Choosing N-representability conditions beyond P, Q and G: 6 electrons in 6 orbitals of the cation C[SH+]N with its S–H7 bond stretched to 2.05 Å

The cation CH₆NS⁺ (SMILES C[SH+]N), with its S–H7 bond stretched from 1.37 to 2.05 Å. Bond lengths in Å: C–S 1.81; S–N 1.68. We keep 6 electrons in 6 localized RHF/cc-pVDZ orbitals, and freeze the other 28. Filled in the mean field: 1 = σ(S–N), 2 = σ(C–S), 3 = σ(S–H7). Empty: 4 = σ*(S–H7), 5 = σ*(C–S), 6 = σ*(S–N).

H = Σ h_pq E_pq + ½ Σ (pq|rs)(E_pq E_rs − δ_qr E_ps), where E_pq = a_p†a_q + b_p†b_q, and a and b annihilate up and down electrons. Our bounds are for this finite model, defined by these rounded integrals, with h_pq = h_qp, (pq|rs) = (qp|rs) = (rs|pq) and all others zero. Repulsion integrals under 10 were replaced by their mean field. All energies are in millihartree.
h11 = −3066, h22 = −2939, h33 = −2501, h44 = −2080, h55 = −2052, h66 = −2206, h12 = −120, h13 = −88, h14 = −27, h15 = 47, h16 = −137, h23 = −93, h24 = −32, h25 = 231, h26 = −61, h34 = −332, h35 = 43, h36 = −40, h45 = −5, h46 = −12, h56 = 36
(11|11) = 677, (11|22) = 356, (11|33) = 328, (11|44) = 295, (11|55) = 327, (11|66) = 564, (22|22) = 624, (22|33) = 337, (22|44) = 298, (22|55) = 523, (22|66) = 355, (33|33) = 468, (33|44) = 438, (33|55) = 306, (33|66) = 325, (44|44) = 478, (44|55) = 274, (44|66) = 293, (55|55) = 510, (55|66) = 327, (66|66) = 530
(12|12) = 13, (13|13) = 12, (15|15) = 11, (16|16) = 142, (23|23) = 16, (24|24) = 11, (25|25) = 123, (26|26) = 15, (34|34) = 139, (35|35) = 12, (36|36) = 13, (46|46) = 11, (56|56) = 15
(11|12) = 24, (11|13) = 17, (11|16) = −70, (11|25) = −69, (11|26) = 24, (11|34) = 84, (11|36) = 14, (11|46) = 14, (11|56) = −24, (22|15) = −23, (22|16) = 64, (22|23) = 13, (22|25) = 11, (22|26) = 13, (22|34) = 89, (22|35) = −15, (22|56) = −12, (33|13) = 10, (33|14) = 14, (33|16) = 51, (33|23) = 17, (33|24) = 16, (33|25) = −58, (33|35) = −12, (33|36) = 12, (44|14) = 12, (44|16) = 39, (44|24) = 12, (44|25) = −47, (44|34) = −71, (55|15) = −18, (55|16) = 51, (55|25) = 55, (55|34) = 74, (55|35) = −10, (66|12) = 12, (66|13) = 10, (66|16) = −62, (66|25) = −66, (66|26) = 12, (66|34) = 82, (66|56) = −13
(12|26) = 13, (12|56) = −11, (13|36) = 11, (13|46) = 10, (15|16) = −10, (15|26) = −10, (15|56) = 10, (16|25) = −23, (16|34) = 27, (16|56) = 10, (23|24) = 13, (23|35) = −12, (23|45) = −11, (24|35) = −10, (25|34) = −30, (26|56) = −14, (35|45) = 10, (36|46) = 11

How cheaply can we bound the energy E of the lowest singlet to within 0.2? The variational 2-RDM (two-electron reduced density matrix) lower bound, or bootstrap, is a semidefinite program. Its unknowns are the one- and two-body moments (expectation values), and it minimizes ⟨H⟩ under conditions that the true state meets. The moments that it finds, the minimizer, need not be those of any state. They can be taken real, and averaged over spin rotations. We start with the sum rules ⟨N⟩ = 6, ⟨E_pq N⟩ = 6⟨E_pq⟩ and ⟨S²⟩ = 0, and with ⟨O†O⟩ ≥ 0 for every O that removes two electrons (the P condition), adds two (Q) or moves one (G). At each step we try further conditions, going on to larger ones, up to a limit, if none gains much. We shortlist them by their results, and from that list keep the cheapest that meets the target, or else the cheapest that gains at least two thirds as much as the best.

For orbital 1, say, α1 = a1†a1, β1 = b1†b1, α1′ = 1 − α1, n1 = E11, m1 = 2 − n1, S1 is its spin, and z1, s1 and d1 project on zero, single and double occupation. A configuration lists the number of electrons in each orbital. The upper bound comes from a trial state, here the lowest singlet eigenvector, at −11302.279. Its main configurations, with their weights rounded down, are 222000 92.4%, 220200 5.1%, 022002 0.76%, 202020 0.67%, 221100 0.32%, 211110 0.18%. Numbers are computed in floating point unless they are called proved. Proved bounds are rounded outwards. Unproved energies and gains can be off by 1 in their last digit, as we round them so that they add up. Working uses the printed numbers, an expectation value given without working uses the unrounded moments, and a 0 may be a small number rounded.

Step 1. P, Q and G give −11305.033, which leaves a gap of 2.754. We show a few of the moments, rounded, in units of 10⁻⁵. We mostly pick ones that differ a lot from the trial state's, or that a test below depends on.
moment | meaning | trial state | minimizer
d5 | σ*(C–S) doubly occupied | 748 | 915
m1m3 | holes in σ(S–N) times holes in σ(S–H7) | 364 | 1941
m1n4 | holes in σ(S–N) times electrons in σ*(S–H7) | 419 | 1989
m3n6 | holes in σ(S–H7) times electrons in σ*(S–N) | 346 | 1903
S3·S5 | spin correlation of σ(S–H7) and σ*(C–S) | 24 | 44
E52² | a pair from σ(C–S) to σ*(C–S) | −16963 | −18277
E31E64 | electrons from σ(S–N) to σ(S–H7) and from σ*(S–H7) to σ*(S–N) | −1533 | −2947
Against the trial state, the minimizer changes the terms of H that move no electrons by +3.63. Among the others, it saves most on moving a pair from σ(C–S) to σ*(C–S) (−1.62), then a pair from σ(S–N) to σ*(S–N) (−0.92), then a pair from σ(S–H7) to σ*(S–H7) (−0.74).
With K = n4 + n5 + n6 electrons excited, ⟨K(K − 1)⟩/⟨K⟩ would be 1 for double excitations alone. It is 1.03 in the trial state and 1.36 in the minimizer, whose excitations come in larger bunches.

Erdahl's T1 condition is ⟨O†O + OO†⟩ ≥ 0 for any sum O of products of three annihilators. The three-body terms cancel. T2 is like T1, but for products of a creator followed by two annihilators. The negative eigenvalues of the whole T1 matrix, over spin orbitals, add up to −8207 in those units, with most weight on products of the orbitals 146 (8%), 346 (8%), 235 (7%) and 134 (7%). Those of T2 add up to −41062, led by 4†34 (4%), 3†34 (3%), 3†14 (3%) and 3†16 (3%).

To find the numbered tests, we scan thousands of simple inequalities at the minimizer, and pick a few that it breaks, favouring short ones with a large estimated gain. For contrast, we sometimes add one that it meets.

(1) W = S4·S5 − S3·S5 vanishes unless σ*(C–S) has an unpaired electron. If only orbital 4 has one too, W ≥ −¾, and if only 3 has, W ≥ −¼. If both have, W is 0 in the quartet and ±½√3 in the doublets. So, rounding down, W ≥ −⅞ s5.
⟨⅞ s5 + S4·S5 − S3·S5⟩ = ⅞(91) + (−80) − 44 ≈ −44, which is impossible. The trial state gives 62. Mixing in 44/106 ≈ 42% of the trial state would repair it, so alone it can close at most that much of the gap.

(2) X = m2 − n5, or 2 less the electrons in σ(C–S) and σ*(C–S), takes integer values, so X² ≥ X.
⟨X⟩ = ⟨m2 − n5⟩ = 2044 − 1921 = 123
⟨X²⟩ = ⟨m2 + n5 + 2 z2 + 2 d5 − 2 m2n5⟩ = 2044 + 1921 + 2(932) + 2(915) − 2(3741) = 177
⟨½X(X − 1)⟩ = ½(177) − ½(123) = 27, so it holds. The trial state gives 55.

(3) This tests the amplitude for moving two electrons from σ(S–N) and σ*(S–H7) to σ(S–H7) and σ*(S–N) with the T1 operators u = a1a4b6, v = a1b4a6 and w = a3a6b6, writing (u,v) for ⟨u†v + vu†⟩.
(u,u) = ⟨α1α4β6 + α1′α4′β6′⟩ = ⟨α1′ − α1′α4 − α1′β6 + α4β6⟩ = 1028 − 507 − 947 + 465 = 39
(v,v) = ⟨α1β4α6 + α1′β4′α6′⟩ = ⟨α1′ − α1′β4 − α1′α6 + β4α6⟩ = 1028 − 488 − 995 + 465 = 10
(w,w) = ⟨α3α6β6 + α3′α6′β6′⟩ = ⟨α3′ − α3′α6 − α3′β6 + α6β6⟩ = 5733 − 483 − 468 + 960 = 5742
(u,v) = ⟨−a4†b6†b4a6⟩ = −1
(u,w) = ⟨a3†a6†a4a1⟩ = −875
(v,w) = ⟨−a3†b6†b4a1⟩ = 598
For O = 4u − 3v + w, (O,O) = 16(39) + 9(10) + 5742 − 24(−1) + 8(−875) − 6(598) = −4108, which is impossible. The trial state gives 2848. So alone it can close at most 4108/6956 ≈ 59% of the gap.

Braces limit O to some orbitals. Three sets in braces give the orbitals for each of O's three factors. Doublet or quartet limits O to that spin. We can ask that a few orbitals have a positive reduced density matrix, with only the electron numbers and spins that the other orbitals can complete. Its higher moments are new unknowns, shared with any other condition on those orbitals.
A condition's cost is its number of Lagrange multipliers: one for an equation or inequality, and r(r + 1)/2 for each spin block with r rows, which makes 2034 for P, Q and G. Its least eigenvalue is that of its matrix at the current minimizer, in the moments' units, with a row for each distinct product of operators. Its gain is the rise in the bound when we add it and solve again. A density matrix has a row for each allowed state. Higher moments are chosen to make the least eigenvalue as large as possible, even where kept conditions share them.
To search for good orbitals for a type of condition, we estimate the gains of many choices, solve with up to three of the most promising, and list the best. Other candidates may just take the orbitals of a numbered test. In all we solve with 14 conditions, and list 8.
condition | cost | least eigenvalue | gain
(1) alone | 1 | – | 0.017
(3) alone | 1 | – | 0.046
(2) alone | 1 | – | 0.000
(3) with any coefficients | 6 | −160 | 0.050
T2 on {1,6}†{4}{3,4} | 24 | −128 | 0.041
quartet T2 on {2,4,5} | 45 | −73 | 0.097
T1 on {3,4}{4,5}{2,4,5} | 101 | −159 | 0.398
density matrix of {3,4,5} | 105 | −6.8 | 0.120
We keep T1 on {3,4}{4,5}{2,4,5}, and the gap falls to 2.356.

Step 2.
moment | meaning | trial state | minimizer
m1m3 | holes in σ(S–N) times holes in σ(S–H7) | 364 | 1903
m2n5 | holes in σ(C–S) times electrons in σ*(C–S) | 3186 | 3517
m3n6 | holes in σ(S–H7) times electrons in σ*(S–N) | 346 | 1900
E32² | a pair from σ(C–S) to σ(S–H7) | 484 | 1308
E61² | a pair from σ(S–N) to σ*(S–N) | −17991 | −18667
⟨K(K − 1)⟩/⟨K⟩ is 1.33, against 1.03 in the trial state.

The negative eigenvalues of T1 add up to −7700, led by 346 (8%), 136 (8%), 146 (8%) and 134 (6%). Those of T2 add up to −37259, led by 4†34 (3%), 4†16 (3%), 3†16 (3%) and 4†36 (3%).

(4) This tests the amplitude for moving a pair from σ(C–S) to σ(S–H7) with the T1 operators u = a2b2a5, v = a1b1a5 and w = a3b3a5.
(u,u) = ⟨α2β2α5 + α2′β2′α5′⟩ = ⟨α5 + α2′β2′ − α2′α5 − β2′α5⟩ = 936 + 855 − 890 − 868 = 33
(v,v) = ⟨α1β1α5 + α1′β1′α5′⟩ = ⟨α5 + α1′β1′ − α1′α5 − β1′α5⟩ = 936 + 940 − 125 − 159 = 1592
(w,w) = ⟨α3β3α5 + α3′β3′α5′⟩ = ⟨α5 + α3′β3′ − α3′α5 − β3′α5⟩ = 936 + 5369 − 158 − 172 = 5975
(u,v) = ⟨a2†b2†b1a1⟩ = 142
(u,w) = ⟨a3†b3†b2a2⟩ = 654
(v,w) = ⟨a3†b3†b1a1⟩ = −225
For O = 11u − v − w, (O,O) = 121(33) + 1592 + 5975 − 22(142) − 22(654) + 2(−225) = −6402, which is impossible. The trial state gives 3043.

T2′ extends T2 by letting each of its two squares add its own single annihilators, on any of the same orbitals, to O.
We solve with 20 conditions, and list 10.
condition | cost | least eigenvalue | gain
(4) with any coefficients | 6 | −55 | 0.080
quartet T2 on {1,3,6} | 45 | −99 | 0.081
T1 on {5}{1,2,3}{1,2,3} | 51 | −61 | 0.093
T2′ on {5,6} | 81 | −29 | 0.006
T1 on {6}{1,3,4}{1,3,4,6} | 84 | −214 | 0.283
T2 on {1,5,6}†{6}{3,4} | 99 | −279 | 0.154
density matrix of {3,4,5} | 105 | −3.3 | 0.087
quartet T2 on {4,6}†{1,3,4}{3,4,5,6} | 171 | −206 | 0.222
T1 on {1,2,5,6} | 220 | −161 | 0.409
density matrices of all pairs | 225 | −7.2 | 0.006
We keep T1 on {6}{1,3,4}{1,3,4,6}, and the gap falls to 2.073.

Step 3. The unit is now 10⁻⁴.
moment | meaning | trial state | minimizer
m1n4 | holes in σ(S–N) times electrons in σ*(S–H7) | 42 | 148
m2n5 | holes in σ(C–S) times electrons in σ*(C–S) | 319 | 352
m2n6 | holes in σ(C–S) times electrons in σ*(S–N) | 13 | 64
n4n6 | electrons in σ*(S–H7) times electrons in σ*(S–N) | 32 | 138
E42E53 | electrons from σ(C–S) to σ*(S–H7) and from σ(S–H7) to σ*(C–S) | 290 | 411
⟨K(K − 1)⟩/⟨K⟩ is 1.26, against 1.03 in the trial state.

The negative eigenvalues of T1 add up to −601, led by 126 (8%), 136 (8%), 245 (7%) and 125 (7%). Those of T2 add up to −2773, led by 4†25 (3%), 4†34 (3%), 3†34 (3%) and 3†25 (3%).

(5) This tests the amplitude for moving two electrons from σ(S–N) and σ*(C–S) to σ(C–S) and σ*(S–N) with the T1 operators u = a1b2a6, v = a2b2a5, w = a1b1a5 and x = a3b3a5.
(u,u) = ⟨α1β2α6 + α1′β2′α6′⟩ = ⟨α6 + α1′β2′ − α1′α6 − β2′α6⟩ = 100 + 16 − 97 − 18 = 1
(v,v) = ⟨α2β2α5 + α2′β2′α5′⟩ = ⟨α5 + α2′β2′ − α2′α5 − β2′α5⟩ = 94 + 86 − 89 − 87 = 4
(w,w) = ⟨α1β1α5 + α1′β1′α5′⟩ = ⟨α5 + α1′β1′ − α1′α5 − β1′α5⟩ = 94 + 92 − 13 − 14 = 159
(x,x) = ⟨α3β3α5 + α3′β3′α5′⟩ = ⟨α5 + α3′β3′ − α3′α5 − β3′α5⟩ = 94 + 534 − 16 − 17 = 595
(u,v) = ⟨a1†a6†a5a2⟩ = 1
(u,w) = ⟨a6†b2†b1a5⟩ = 32
(u,x) = 0
(v,w) = ⟨a2†b2†b1a1⟩ = 19
(v,x) = ⟨a3†b3†b2a2⟩ = 61
(w,x) = ⟨a3†b3†b1a1⟩ = −14
For O = 12u + 11v − 4w − x, (O,O) = 144(1) + 121(4) + 16(159) + 595 + 264(1) − 96(32) − 24(0) − 88(19) − 22(61) + 8(−14) = −2167, which is impossible. The trial state gives 1205. So alone it can close at most 2167/3372 ≈ 64% of the gap.

We solve with 33 conditions, and list 12. From a long list like this one we also drop some at random, but never the best of all.
condition | cost | least eigenvalue | gain
(5) alone | 1 | – | 0.184
(5) with any coefficients | 10 | −7.5 | 0.197
quartet T2 on {1,5,6} | 45 | −7.2 | 0.049
T2 on {1,3,6}†{2,5}{2,5} | 84 | −9.1 | 0.063
T1 on {1,2}{1,5,6}{2,5,6} | 181 | −14 | 0.378
T1 on {1,2,5,6} | 220 | −15 | 0.401
density matrices of all pairs | 225 | −0.49 | 0.003
density matrices of {1,5,6}, {2,3,5} and {2,4,5} | 315 | −0.84 | 0.298
T2 on {1,5,6}†{1,6}{1,2,5} | 681 | −15 | 0.406
density matrix of {1,2,5,6} | 860 | −0.64 | 0.704
T1 on {1,2,3,5,6} | 875 | −17 | 0.857
quartet T2 on {1,2,3,4,5}†{2,4,5,6}{3,4,5,6} | 1275 | −16 | 0.765
We keep the density matrix of {1,2,5,6}, and the gap falls to 1.369.

Step 4.
moment | meaning | trial state | minimizer
m1n4 | holes in σ(S–N) times electrons in σ*(S–H7) | 42 | 166
m3n4 | holes in σ(S–H7) times electrons in σ*(S–H7) | 2171 | 2223
m3n6 | holes in σ(S–H7) times electrons in σ*(S–N) | 35 | 158
n4n6 | electrons in σ*(S–H7) times electrons in σ*(S–N) | 32 | 157
E42E53 | electrons from σ(C–S) to σ*(S–H7) and from σ(S–H7) to σ*(C–S) | 290 | 404
Against the trial state, the minimizer changes the terms of H that move no electrons by +2.51. Among the others, it saves most on moving two electrons from σ(C–S) and σ(S–H7) to σ*(S–H7) and σ*(C–S) (−0.63), then a pair from σ(S–H7) to σ*(S–H7) (−0.52), then two electrons from σ(S–N) and σ(S–H7) to σ*(S–H7) and σ*(S–N) (−0.48).
⟨K(K − 1)⟩/⟨K⟩ is 1.24, against 1.03 in the trial state.

The negative eigenvalues of T1 add up to −413, led by 134 (10%), 234 (9%), 245 (7%) and 235 (7%). Those of T2 add up to −1842, led by 4†34 (5%), 3†34 (4%), 3†25 (3%) and 5†34 (3%).

(6) This tests the amplitude for moving an electron from σ(S–N) to σ(S–H7) with the T1 operators u = a2a3a4, v = a1a3a4 and w = a1a2a4.
(u,u) = ⟨α2α3α4 + α2′α3′α4′⟩ = ⟨α4 + α2′α3′ − α2′α4 − α3′α4⟩ = 580 + 13 − 23 − 567 = 3
(v,v) = ⟨α1α3α4 + α1′α3′α4′⟩ = ⟨α4 + α1′α3′ − α1′α4 − α3′α4⟩ = 580 + 37 − 40 − 567 = 10
(w,w) = ⟨α1α2α4 + α1′α2′α4′⟩ = ⟨α4 + α1′α2′ − α1′α4 − α2′α4⟩ = 580 + 2 − 40 − 23 = 519
(u,v) = ⟨−a2†a1α3′ + a2†a1α4⟩ = −0 + 1 = 1
(u,w) = ⟨a3†a1α2′ − a3†a1α4⟩ = −1 − 42 = −43
(v,w) = ⟨−a3†a2α1′ + a3†a2α4⟩ = −0 + 55 = 55
For O = 8u − 5v + w, (O,O) = 64(3) + 25(10) + 519 − 80(1) + 16(−43) − 10(55) = −357, which is impossible. The trial state gives 121. So alone it can close at most 357/478 ≈ 75% of the gap.

We solve with 15 conditions, and list 8.
condition | cost | least eigenvalue | gain
(6) alone | 1 | – | 0.064
T2′ on {1,2} | 81 | 6.8 | 0.000
T1 on {1,2,3,4} | 220 | −7.1 | 0.176
density matrices of {2,3,4}, {2,3,5}, {3,4,5} and {3,4,6} | 420 | −1.2 | 0.163
T1 on {1,4,5}{2,3,5}{2,3,4,5} | 616 | −14 | 0.478
T1 on {1,2,3,5,6} | 875 | −6.6 | 0.290
quartet T2 on {1,2,3,4,5} | 1275 | −14 | 0.505
T2 on {2,3,4,5}†{3,4}{2,3,4,5} | 1386 | −14 | 0.294
We keep T1 on {1,4,5}{2,3,5}{2,3,4,5}, and the gap falls to 0.891.

Step 5. The unit is now 10⁻⁵.
moment | meaning | trial state | minimizer
m1n6 | holes in σ(S–N) times electrons in σ*(S–N) | 3464 | 3606
m3n6 | holes in σ(S–H7) times electrons in σ*(S–N) | 346 | 1451
n4n6 | electrons in σ*(S–H7) times electrons in σ*(S–N) | 321 | 1400
E64 | an electron from σ*(S–H7) to σ*(S–N) | −350 | −703
E52E43 | electrons from σ(C–S) to σ*(C–S) and from σ(S–H7) to σ*(S–H7) | 5511 | 6138

The negative eigenvalues of T1 add up to −2355, led by 134 (11%), 346 (10%), 136 (9%) and 345 (8%). Those of T2 add up to −10446, led by 4†34 (5%), 3†34 (5%), 6†34 (4%) and 4†36 (3%).

(7) This tests the amplitude for moving an electron from σ*(S–H7) to σ*(S–N) with the T1 operators u = a1a2a6, v = a1a3a6 and w = a1a2a4.
(u,u) = ⟨α1α2α6 + α1′α2′α6′⟩ = ⟨α6 + α1′α2′ − α1′α6 − α2′α6⟩ = 978 + 12 − 932 − 47 = 11
(v,v) = ⟨α1α3α6 + α1′α3′α6′⟩ = ⟨α6 + α1′α3′ − α1′α6 − α3′α6⟩ = 978 + 330 − 932 − 355 = 21
(w,w) = ⟨α1α2α4 + α1′α2′α4′⟩ = ⟨α4 + α1′α2′ − α1′α4 − α2′α4⟩ = 5773 + 12 − 357 − 149 = 5279
(u,v) = ⟨−a3†a2α1′ + a3†a2α6⟩ = −31 + 37 = 6
(u,w) = ⟨a6†a4 − a6†a4α1′ − a6†a4α2′⟩ = −352 − (−28) − (−6) = −318
(v,w) = ⟨a3†a6†a4a2⟩ = 23
For O = 19u − 4v + w, (O,O) = 361(11) + 16(21) + 5279 − 152(6) + 38(−318) − 8(23) = −3594, which is impossible. The trial state gives 4308.

We solve with 18 conditions, and list 11.
condition | cost | least eigenvalue | gain
T1 on {1}{2,3}{4,6} | 46 | −33 | 0.009
T2′ on {1,2} | 81 | 80 | 0.000
density matrices of all pairs | 225 | 3.1 | 0.000
density matrices of {1,2,3}, {1,3,6}, {1,4,6} and {3,4,6} | 420 | −12 | 0.113
T1 on {3,4,5}{3,4,6}{1,2,3,6} | 1126 | −134 | 0.225
quartet T2 on {1,2,3,4,6} | 1275 | −146 | 0.247
quartet T2 on {1,2,3,4,5} | 1275 | −29 | 0.086
T2 on {1,4,6}†{1,3,4,6}{1,3,4,6} | 1347 | −135 | 0.089
all of T1 | 2695 | −163 | 0.467
T2′ on {1,3,4,6} | 2928 | −234 | 0.149
T2 on {1,2,3,4,6}†{3,4,6}{1,3,4,6} | 3315 | −184 | 0.146
We keep all of T1, and the gap falls to 0.424.

Step 6. The unit is now 10⁻⁴.
moment | meaning | trial state | minimizer
m1m3 | holes in σ(S–N) times holes in σ(S–H7) | 36 | 57
m3n6 | holes in σ(S–H7) times electrons in σ*(S–N) | 35 | 57
n4n6 | electrons in σ*(S–H7) times electrons in σ*(S–N) | 32 | 52
E52E43 | electrons from σ(C–S) to σ*(C–S) and from σ(S–H7) to σ*(S–H7) | 551 | 624
E61E43 | electrons from σ(S–N) to σ*(S–N) and from σ(S–H7) to σ*(S–H7) | −592 | −645

The negative eigenvalues of T2 add up to −169, led by 4†34 (12%), 3†34 (10%), 6†16 (5%) and 3†36 (4%).

We solve with 8 conditions, and list 6.
condition | cost | least eigenvalue | gain
density matrices of all pairs | 225 | 0.23 | 0.000
T2′ on {1,3,6} | 606 | −0.07 | 0.000
density matrices of {1,3,4,6} and {1,3,5,6} | 1720 | −0.10 | 0.065
quartet T2 | 4095 | −2.9 | 0.113
T2′ on {1,2,3,4,6} | 10455 | −5.4 | 0.106
all of T2 | 27531 | −8.8 | 0.387
We keep all of T2, and the gap falls to 0.037.

These six additions cost 31887, and meet the target. Leaving out each addition in turn would lose 0.000, 0.000, 0.000, 0.000, 0.000 and 0.387. So all of T1, the costliest that the target can spare, could now be dropped, which would save 2695 and leave a gap of 0.037. For comparison, P, Q and G would leave 0.470 with all of T1 at a cost of 2695, or 0.037 with all of T2′ at a cost of 30201.

For the conditions that we kept, the Lagrange multipliers write H as a constant plus terms with nonnegative expectation values (a sum-of-squares certificate, too long to print). Rounding them and the trial state, checking in exact arithmetic and rounding the result outwards proves −11302.316 ≤ E ≤ −11302.278.
Evaluating the certificate in the trial state shows where the remaining gap is, rounded so as to add up: 0.001 in P, 0.021 in G, 0.001 in all of T1 and 0.014 in all of T2. The other conditions have under 0.001 each.